An expectation value from energy bounds for a linear-plus-quartic potential in three dimensions

(a) A particle in three dimensions has H = −∇² + V with V = r⁴ + r/2 (ħ²/2m = 1). E₀ is its lowest energy with angular momentum ℓ = 1. Enclose ⟨r⟩₀, the average in the eigenstate of energy E₀.
(b) As in (a), with V = 2r⁴ + r/2.
(c) As in (a), with V = 4r⁴ + r/2.

Bounds are rounded outwards (lower ones down, upper ones up). Gaps and percentages come from the rounded numbers as printed.

(a) Writing ψ = rYf(r), with Y a spherical harmonic, makes f a radial function in 5 dimensions, with ∇²f = f″ + 4f′/r and weight r⁴.

If H + λO ≥ e, then E₀ + λ⟨O⟩₀ ≥ e. With an upper bound on E₀, each sign of λ bounds ⟨O⟩₀ from one side. Here O = r. The state f = e^(−a²r²/2) has ⟨rⁿ⁺²⟩/⟨rⁿ⟩ = (n + 5)/(2a²) and ⟨r⟩ = 8/(3√π·a), and kinetic energy 5a²/2. So ⟨H⟩ = 5a²/2 + 35/(4a⁴) + 4/(3√π·a), which has a minimum near a = 1.40, and a = 7/5 gives E₀ ≤ 49/10 + 3125/1372 + 20/(21√π) < 7.716. That decimal is used below.

For real W(r), integrating ‖f′ + Wf‖² by parts gives H = A†A + U, with A = d/dr + W and U = V + div W − W², where div W = W′ + 4W/r (it is enough to treat f that vanish near r = 0). As A†A ≥ 0, H ≥ inf U, and a number lies under U if the difference can be written with no negative term.

With λ = 4, V becomes r⁴ + 9r/2. For W = 9r/4,
  div W = 45/4 and W² = 81r²/16
  U = r⁴ − 81r²/16 + 9r/2 + 45/4
  U − 45/4 = r⁴ − 81r²/16 + 9r/2 = r²(r − 3/2)² + 3r(r − 39/32)² + 45r/1024 ≥ 0
so H + 4O ≥ 45/4 = 11.25. Hence ⟨O⟩₀ ≥ (45/4 − 7.716)/4 = 1767/2000 > 0.883.

With λ = −4, V becomes r⁴ − 7r/2. For W = 99r²/100 + 17/50,
  div W = 297r/50 + 34/(25r) and W² = 9801r⁴/10000 + 1683r²/2500 + 289/2500
  U = 199r⁴/10000 − 1683r²/2500 + 61r/25 − 289/2500 + 34/(25r)
  r(U − 301/100) = 199r⁵/10000 − 1683r³/2500 + 61r²/25 − 3907r/1250 + 34/25 = (r − 7/6)²[(r − 5/2)²(199r/10000 + 2189/15000) + 267r/20000 + 451/5400] + 1643r/518400 + 3791/777600 ≥ 0
so H − 4O ≥ 301/100 = 3.01. Hence ⟨O⟩₀ ≤ (301/100 − 7.716)/(−4) = 2353/2000 < 1.177.

So 0.883 ≤ ⟨r⟩₀ ≤ 1.177, a gap of 89% of the observable's standard deviation (0.330). Numerically (uncertified) ⟨r⟩₀ ≈ 1.0940. On the same scale the lower bound misses it by 64%, and the upper by 25%.

(b) The state f = e^(−a²r²/2) has ⟨rⁿ⁺²⟩/⟨rⁿ⟩ = (n + 5)/(2a²) and ⟨r⟩ = 8/(3√π·a), and kinetic energy 5a²/2. So ⟨H⟩ = 5a²/2 + 35/(2a⁴) + 4/(3√π·a), which has a minimum near a = 1.56, and a = 8/5 gives E₀ ≤ 32/5 + 21875/8192 + 5/(6√π) < 9.541. That decimal is used below.

With λ = 5, V becomes 2r⁴ + 11r/2. For W = 11r/4,
  div W = 55/4 and W² = 121r²/16
  U = 2r⁴ − 121r²/16 + 11r/2 + 55/4
  U − 27/2 = 2r⁴ − 121r²/16 + 11r/2 + 1/4 = r(r − 23/20)²(2r + 23/5) + (149/400)(r − 4/5)² + r/80 + 29/2500 ≥ 0
so H + 5O ≥ 27/2 = 13.5. Hence ⟨O⟩₀ ≥ (27/2 − 9.541)/5 = 3959/5000 > 0.791.

With λ = −5, V becomes 2r⁴ − 9r/2. For W = 7r²/5 + 21/50,
  div W = 42r/5 + 42/(25r) and W² = 49r⁴/25 + 147r²/125 + 441/2500
  U = r⁴/25 − 147r²/125 + 39r/10 − 441/2500 + 42/(25r)
  r(U − 5317/1250) = r⁵/25 − 147r³/125 + 39r²/10 − 443r/100 + 42/25 = (r − 1)²[(r − 2)²(r/25 + 111/800) + (81/800)(r − 10/3)²] + 7r³/500 ≥ 0
so H − 5O ≥ 5317/1250 > 4.253. Hence ⟨O⟩₀ ≤ (5317/1250 − 9.541)/(−5) = 26437/25000 < 1.058.

So 0.791 ≤ ⟨r⟩₀ ≤ 1.058, a gap of 91% of the observable's standard deviation (0.294). Numerically (uncertified) ⟨r⟩₀ ≈ 0.9778. On the same scale the lower bound misses it by 64%, and the upper by 27%.

(c) The state f = e^(−a²r²/2) has ⟨rⁿ⁺²⟩/⟨rⁿ⟩ = (n + 5)/(2a²) and ⟨r⟩ = 8/(3√π·a), and kinetic energy 5a²/2. So ⟨H⟩ = 5a²/2 + 35/a⁴ + 4/(3√π·a), which has a minimum near a = 1.75, and a = 7/4 gives E₀ ≤ 245/32 + 1280/343 + 16/(21√π) < 11.818. That decimal is used below.

With λ = 7, V becomes 4r⁴ + 15r/2. For W = 17r/5,
  div W = 17 and W² = 289r²/25
  U = 4r⁴ − 289r²/25 + 15r/2 + 17
  U − 101/6 = 4r⁴ − 289r²/25 + 15r/2 + 1/6 = r(r − 1)²(4r + 8) + (3/8)(r − 2/3)² + 13r²/200 ≥ 0
so H + 7O ≥ 101/6 > 16.833. Hence ⟨O⟩₀ ≥ (101/6 − 11.818)/7 = 7523/10500 > 0.716.

With λ = −7, V becomes 4r⁴ − 13r/2. For W = 79r²/40 + 19/40,
  div W = 237r/20 + 19/(10r) and W² = 6241r⁴/1600 + 1501r²/800 + 361/1600
  U = 159r⁴/1600 − 1501r²/800 + 107r/20 − 361/1600 + 19/(10r)
  r(U − 4179/800) = 159r⁵/1600 − 1501r³/800 + 107r²/20 − 8719r/1600 + 19/10 = (r − 1)²[(159/1600)r(r − 2)² + (477/800)(r − 5/3)² + 19r/1600 + 609/3200] + (19/128)(r − 3/5)² ≥ 0
so H − 7O ≥ 4179/800 > 5.223. Hence ⟨O⟩₀ ≤ (4179/800 − 11.818)/(−7) = 26377/28000 < 0.943.

So 0.716 ≤ ⟨r⟩₀ ≤ 0.943, a gap of 86% of the observable's standard deviation (0.263). Numerically (uncertified) ⟨r⟩₀ ≈ 0.8731. On the same scale the lower bound misses it by 60%, and the upper by 27%.